An exciton on an ionized donor in a trap: a lower bound from the local energy, built term by term

Particles 1 and 2 move with masses 1 and 1 and charges −1 and 1, around a fixed particle 3 of charge 1. The distances of 1 and 2 from 3 are a and b, and from each other u. Throughout, ∇² stands for Σ∇ᵢ²/mᵢ and ∇f·∇g for Σ∇ᵢf·∇ᵢg/mᵢ, summed over the moving particles. Harmonic traps of frequencies 0.4 and 1 pull 1 and 2 towards 3. E is the ground-state energy. In units with ħ = 1, in which the Coulomb energy of unit charges at unit distance is 1,
  H = −∇²/2 + V, with V = −1/a + 1/b − 1/u + 2a²/25 + b²/2.
A large variational calculation gives E ≈ 1.36987 (computed). The task is to prove a lower bound without a basis set.

The configurations are |a − b| ≤ u ≤ a + b. The cosines of the triangle's angles at 1, 2 and 3 are c₁ = (a² + u² − b²)/(2au), c₂ = (b² + u² − a²)/(2bu) and c = (a² + b² − u²)/(2ab). The lowest state is unique and has no nodes, so it is a function of a, b and u. With Δ = ∇²,
  |∇a|² = 1, |∇b|² = 1, |∇u|² = 2, ∇a·∇b = 0, ∇a·∇u = c₁, ∇b·∇u = c₂, Δa = 2/a, Δb = 2/b, Δu = 4/u.

The local energy of φ = exp(−S) is
  W = Hφ/φ = V + ΔS/2 − |∇S|²/2.
For any state ψ of this form, integration by parts gives ⟨ψ|H − W|ψ⟩ = ∫|∇ψ − ψ∇φ/φ|²/2 ≥ 0, so E ≥ inf W (Barta's inequality). Here S must be finite inside the region. It may have cusps, but no kink across a surface, which would add a delta function to W. W is concave in the coefficients of S, so optimizing them is a convex problem with one constraint for each configuration, and only a few constraints are active. Adding a multiple of f to S changes W at the rate Δf/2 − ∇S·∇f. It can raise the best bound by at most its coefficient times the sum of these rates, weighted by the active constraints' Lagrange multipliers. Limits are for ε → 0⁺. Where W diverges, the constraint is that its leading coefficient is not negative, and the rates are those of that coefficient. The rates use the printed coefficients. Multipliers and optimized values are only computed. The multipliers add up to 1, apart from those where W diverges, and negligible ones are left out. “Proved” means that W ≥ the bound, with its denominators cleared, was verified rigorously for all configurations by Bernstein subdivision. Proved bounds are rounded down, and the gaps and their percentages come from the bounds and E as printed.

Start with S = αa + βb + γu + δa² + ηb², for which
  W = (α − 1)/a + (β + 1)/b + (2γ − 1)/u − γ² + 3δ + 3η + 2a²/25 + b²/2 − (α + 2δa)²/2 − (β + 2ηb)²/2 − γc₁(α + 2δa) − γc₂(β + 2ηb).
With η = 0.5, δ = 0.05, γ = 0.5, β = −0.7 and α = 1, E ≥ 0.91 is proved, which leaves a gap of 0.46 to the computed E.
At the optimum, the active constraints are:
  (1) a = 0.94, b = 1.21, u = 2.15 (in line on opposite sides of 3): multiplier 0.94
  (2) a = 0.95, b = 0.5, u = 0.45 (in line on the same side of 3): multiplier 0.06
  (3) a = 1 + ε, b = 1, u = ε (particles 1 and 2 together): εW → 2γ − 1, multiplier 0.71
  (4) a = ε, b = 1 + ε, u = 1 (particle 1 at 3, in line on the same side of 3): εW → α − 1, multiplier 0.53
  (5) a = ε, b = 1/ε + ε, u = 1/ε (particle 1 at 3, particle 2 far away, in line on the same side of 3): ε²W → 1/2 − 2η², multiplier 0.38

Each new term comes from a scan of simple ones, with constants sized from the variational wave function. Every candidate in turn is added, with all the coefficients roughly optimized, and one is picked by how much of the gap it closes, with a penalty for a long Δf. The other candidates shown are sampled afterwards, favouring those that gain, but leaving out any that beat it or nearly tie. Pairs of the candidates shown are tried too, though some may be skipped. A pair is kept only if it looks clearly better than those tried that include the term picked and have no tiny coefficient. The search also tries dropping a term that it added earlier, or changing any constant in it. These tries are reported only when they are adopted.

Round 1. About 160 candidates are tried for a term ζf, including these:
  f = u²/(5 + a + b)², Δf = 12/(5 + a + b)² − 4u²/(a(5 + a + b)³) − 4u²/(b(5 + a + b)³) − 8u(c₁ + c₂)/(5 + a + b)³ + 12u²/(5 + a + b)⁴.
  f = b²/(10 + a + b + u), Δf = 6/(10 + a + b + u) − 2b²/(a(10 + a + b + u)²) − 4b²/(u(10 + a + b + u)²) − 2b(3 + 2c₂)/(10 + a + b + u)² + 4b²(2 + c₁ + c₂)/(10 + a + b + u)³.
  f = b²/(10 + a + u)², Δf = 6/(10 + a + u)² − 4b²/(a(10 + a + u)³) − 8b²/(u(10 + a + u)³) − 8bc₂/(10 + a + u)³ + 6b²(3 + 2c₁)/(10 + a + u)⁴.
  f = a²/(3 + a), Δf = 6/(3 + a) − 6a/(3 + a)² + 2a²/(3 + a)³.
  f = ln(1 + a² + b²), Δf = 12/(1 + a² + b²) − 4a²/(1 + a² + b²)² − 4b²/(1 + a² + b²)².
With all the coefficients optimized again:
  f | rates at (1), (2), (3), (4), (5) | weighted sum | best ζ | bound
  u²/(5 + a + b)² | −0.12, 0.092, 0, −0.0093, 0 | −0.11 | −3.6 | 1.19
  b²/(10 + a + b + u) | 0.036, 0.30, −0.014, −0.0069, 0 | 0.038 | no gain (meaning under about 1% of what is left to gain)
  b²/(10 + a + u)² | 0.0047, 0.029, −0.0030, −0.0015, 0 | 0.0032 | no gain
  a²/(3 + a) | −0.076, −0.083, 0, 0, 0 | −0.076 | −0.29 | 0.94
  ln(1 + a² + b²) | −0.25, 1.2, 0, 0, 0 | −0.16 | −0.077 | 0.93
Keep u²/(5 + a + b)², so that S = αa + βb + γu + δa² + ηb² + ζu²/(5 + a + b)².
With ζ = −3.6, η = 0.497, δ = 0.07, γ = 0.53, β = −0.44 and α = 1, E ≥ 1.186 is proved, which leaves a gap of 0.18.
At the optimum, the active constraints are:
  (1) a = 1, b = 1.31, u = 1.69 (93° apart as seen from 3): multiplier 0.766
  (2) a = 1.13, b = 0.73, u = 0.4 (in line on the same side of 3): multiplier 0.23
  (3) a = 2, b = 9, u = 11 (in line on opposite sides of 3): multiplier 0.004
  (4) a = ε², b = ε + ε², u = ε (both at 3, in line on the same side of 3): ε²W → α − 1, multiplier 0.47

Round 2. About 160 candidates are tried for a term κf, including these:
  f = au/(a + b + u), Δf = (a⁴ + 4a³b − 2a³u + 4a²b² − a²u² − 2ab²u − b⁴ + 3b²u² + 2bu³)/(abu(a + b + u)²).
  f = ln(2 + b² + u²), Δf = 2(18 + 2a² + 5b² + 3u²)/(2 + b² + u²)².
  f = (u − a)²/(1 + a + u), Δf = −4(u − a)/(a(1 + a + u)) + 8(u − a)/(u(1 + a + u)) + 2(3 − 2c₁)/(1 + a + u) − 2(u − a)²/(a(1 + a + u)²) − 4(u − a)²/(u(1 + a + u)²) − 4(u − a)/(1 + a + u)² + 2(3 + 2c₁)(u − a)²/(1 + a + u)³.
  f = (u − a)²/(3 + a + u), Δf = −4(u − a)/(a(3 + a + u)) + 8(u − a)/(u(3 + a + u)) + 2(3 − 2c₁)/(3 + a + u) − 2(u − a)²/(a(3 + a + u)²) − 4(u − a)²/(u(3 + a + u)²) − 4(u − a)/(3 + a + u)² + 2(3 + 2c₁)(u − a)²/(3 + a + u)³.
  f = (b − u)²/(0.3 + a), Δf = 4(b − u)/(b(0.3 + a)) − 8(b − u)/(u(0.3 + a)) + 2(3 − 2c₂)/(0.3 + a) − 2(b − u)²/(a(0.3 + a)²) + 4c₁(b − u)/(0.3 + a)² + 2(b − u)²/(0.3 + a)³.
With all the coefficients optimized again:
  f | rates at (1), (2), (3), (4) | weighted sum | best κ | bound
  au/(a + b + u) | −0.26, 1.1, −0.63, 0.5 | 0.29 | 0.24 | 1.253
  ln(2 + b² + u²) | −0.68, 2.8, −1.9, 0 | 0.12 | 0.041 | 1.190
  (u − a)²/(1 + a + u) | 0.26, −1.7, −6.9, 0 | −0.22 | −0.033 | 1.193
  (u − a)²/(3 + a + u) | 0.16, −1.0, −6.6, 0 | −0.13 | −0.053 | 1.193
  (b − u)²/(0.3 + a) | 0.58, 3.1, −1.9, 0 | 1.1 | 0.022 | 1.206
Keep au/(a + b + u), so that S = αa + βb + γu + δa² + ηb² + ζu²/(5 + a + b)² + κau/(a + b + u).
With κ = 0.24, ζ = −2.3, η = 0.5, δ = 0.097, γ = 0.4, β = −0.434 and α = 0.88, E ≥ 1.25 is proved, which leaves a gap of 0.12.
At the optimum, the active constraints are:
  (1) a = 0.93, b = 1.09, u = 1.28 (78° apart as seen from 3): multiplier 0.78
  (2) a = 1.98, b = 1.84, u = 3.82 (in line on opposite sides of 3): multiplier 0.14
  (3) a = 0.96, b = 0.75, u = 0.39 (22° apart as seen from 3): multiplier 0.06
  (4) a = 0.13, b = 0.24, u = 0.11 (in line on the same side of 3): multiplier 0.02
  (5) a = 1, b = 1/ε + 1, u = 1/ε (particle 2 far away, in line on the same side of 3): ε²W → 1/2 − 2η², multiplier 0.31
  (6) a = ε², b = ε + ε², u = ε (both at 3, in line on the same side of 3): ε²W → α + κ/2 − 1, multiplier 0.26

Round 3. About 160 candidates are tried for a term νf, including these:
  f = ln(10 + a² + b²), Δf = 12/(10 + a² + b²) − 4a²/(10 + a² + b²)² − 4b²/(10 + a² + b²)².
  f = u/(2 + a + b), Δf = 4/(u(2 + a + b)) − 2(c₁ + c₂)/(2 + a + b)² − 2u/(a(2 + a + b)²) − 2u/(b(2 + a + b)²) + 4u/(2 + a + b)³.
  f = (a − b)/(0.5 + u), Δf = 2/(a(0.5 + u)) − 2/(b(0.5 + u)) − 4(a − b)/(u(0.5 + u)²) + 2(c₂ − c₁)/(0.5 + u)² + 4(a − b)/(0.5 + u)³.
  f = ln(2 + (a − b)²), Δf = 4(a − b)/(a(2 + (a − b)²)) − 4(a − b)/(b(2 + (a − b)²)) + 4/(2 + (a − b)²) − 8(a − b)²/(2 + (a − b)²)².
  f = u/(1 + a + b), Δf = 4/(u(1 + a + b)) − 2(c₁ + c₂)/(1 + a + b)² − 2u/(a(1 + a + b)²) − 2u/(b(1 + a + b)²) + 4u/(1 + a + b)³.
  f = ab, Δf = 2a/b + 2b/a.
With all the coefficients optimized again:
  f | rates at (1), (2), (3), (4), (5), (6) | weighted sum | best ν | bound
  ln(10 + a² + b²) | 0.11, −0.44, 0.25, 0.57, 0, 0 | 0.051 | 0.39 | 1.262
  u/(2 + a + b) | −0.065, −0.25, 0.93, 7.6, 0, 0 | 0.12 | 0.075 | 1.258
  (a − b)/(0.5 + u) | −0.18, 0.021, −3.4, 15, 0, 2 | 0.48 | no gain
  ln(2 + (a − b)²) | 1.0, 0.97, 0.62, 0.63, 0, 0 | 0.97 | 0.037 | 1.274
  u/(1 + a + b) | −0.073, −0.23, 1.3, 13, 0, 0 | 0.25 | 0.055 | 1.258
  ab | −0.24, −4.4, 0.88, 2.2, 0, 0 | −0.71 | no gain
Some of their pairs, including the one that looked best, as νf + τg:
  f | g | best ν, τ | bound
  ln(2 + (a − b)²) | u/(1 + a + b) | 0.048, 0.077 | 1.283
  ln(10 + a² + b²) | u/(1 + a + b) | 0.87, 0.24 | 1.293
  u/(2 + a + b) | (a − b)/(0.5 + u) | 0.15, 0.027 | 1.260
  u/(2 + a + b) | ln(2 + (a − b)²) | 0.10, 0.045 | 1.281
Keep ln(10 + a² + b²) and u/(1 + a + b), so that S = αa + βb + γu + δa² + ηb² + ζu²/(5 + a + b)² + κau/(a + b + u) + ν ln(10 + a² + b²) + τu/(1 + a + b).
With τ = 0.24, ν = 0.9, κ = 0.5, ζ = −1.7, η = 0.5, δ = 0.03, γ = 0.252, β = −0.543 and α = 0.825, E ≥ 1.287 is proved, which leaves a gap of 0.083.
At the optimum, the active constraints are:
  (1) a = 1.08, b = 1.26, u = 1.56 (83° apart as seen from 3): multiplier 0.69
  (2) a = 1.6, b = 0.58, u = 1.02 (in line on the same side of 3): multiplier 0.11
  (3) a = 1.1, b = 1.9, u = 2.4 (103° apart as seen from 3): multiplier 0.1
  (4) a = 0.12, b = 0.41, u = 0.29 (in line on the same side of 3): multiplier 0.04
  (5) a = 0.18, b = 0.68, u = 0.86 (in line on opposite sides of 3): multiplier 0.03
  (6) a = 1.48, b = 2.16, u = 0.68 (in line on the same side of 3): multiplier 0.03
  (7) a = 200, b = 200 + ε, u = ε (particles 1 and 2 together): εW → 2γ + κ + 2τ/401 − 1, multiplier 0.13
  (8) a = 1, b = 1/ε + 1, u = 1/ε (particle 2 far away, in line on the same side of 3): ε²W → 1/2 − 2η², multiplier 0.11

Round 4. About 150 candidates are tried for a term ξf, including these:
  f = (u − a)²/(3 + b)², Δf = −4(u − a)/(a(3 + b)²) + 8(u − a)/(u(3 + b)²) + 2(3 − 2c₁)/(3 + b)² − 4(u − a)²/(b(3 + b)³) − 8c₂(u − a)/(3 + b)³ + 6(u − a)²/(3 + b)⁴.
  f = ab.
  f = (a − b)/(0.5 + u).
  f = (b − u)/(3 + b + u), Δf = 2/(b(3 + b + u)) − 4/(u(3 + b + u)) − 2(b − u)/(b(3 + b + u)²) − 4(b − u)/(u(3 + b + u)²) + 2/(3 + b + u)² + 2(3 + 2c₂)(b − u)/(3 + b + u)³.
  f = ln(1 + b), Δf = 2/(b(1 + b)) − 1/(1 + b)².
  f = u²/(0.5 + u), Δf = 12/(0.5 + u) − 12u/(0.5 + u)² + 4u²/(0.5 + u)³.
  f = u²/(1 + a + b)², Δf = 12/(1 + a + b)² − 4u²/(a(1 + a + b)³) − 4u²/(b(1 + a + b)³) − 8u(c₁ + c₂)/(1 + a + b)³ + 12u²/(1 + a + b)⁴.
With all the coefficients optimized again:
  f | best ξ | bound
  (u − a)²/(3 + b)² | 0.12 | 1.295
  ab | no gain
  (a − b)/(0.5 + u) | 0.068 | 1.308
  (b − u)/(3 + b + u) | 0.13 | 1.297
  ln(1 + b) | −0.47 | 1.298
  u²/(0.5 + u) | −0.023 | 1.296
  u²/(1 + a + b)² | 0.069 | 1.295
Keep (a − b)/(0.5 + u), so that S = αa + βb + γu + δa² + ηb² + ζu²/(5 + a + b)² + κau/(a + b + u) + ν ln(10 + a² + b²) + τu/(1 + a + b) + ξ(a − b)/(0.5 + u).
With ξ = 0.07, τ = 0.3, ν = 0.8, κ = 0.7, ζ = −1, η = 0.495, δ = 0.07, γ = 0.15, β = −0.427 and α = 0.694, E ≥ 1.303 is proved, which leaves a gap of 0.067.

So far, S = 0.694a − 0.427b + 0.15u + 0.07a² + 0.495b² − u²/(5 + a + b)² + 0.7au/(a + b + u) + 0.8 ln(10 + a² + b²) + 0.3u/(1 + a + b) + 0.07(a − b)/(0.5 + u)
gives E ≥ 1.303. The gap is 15% of the first one. Optimized, all the terms give 1.308, and leaving out one that was added earlier would give:
  without u²/(5 + a + b)²: 1.297
  without au/(a + b + u): 1.207
  without ln(10 + a² + b²): 1.260
  without u/(1 + a + b): 1.262

The search went further. Those steps are left out, as each gained little or was not proved, but they did lead to a better bound. The best one proved is E ≥ 1.314, which leaves a gap of 0.056, and comes from
  S = 0.695a − 0.376b + 0.133u + 0.07a² + 0.499b² − u²/(5 + a + b)² + 0.8au/(a + b + u) + 0.6 ln(10 + a² + b²) + 0.3u/(1 + a + b) + 0.09(a − b)/(0.5 + u) − 2.3abu/(1 + a + b + u)³.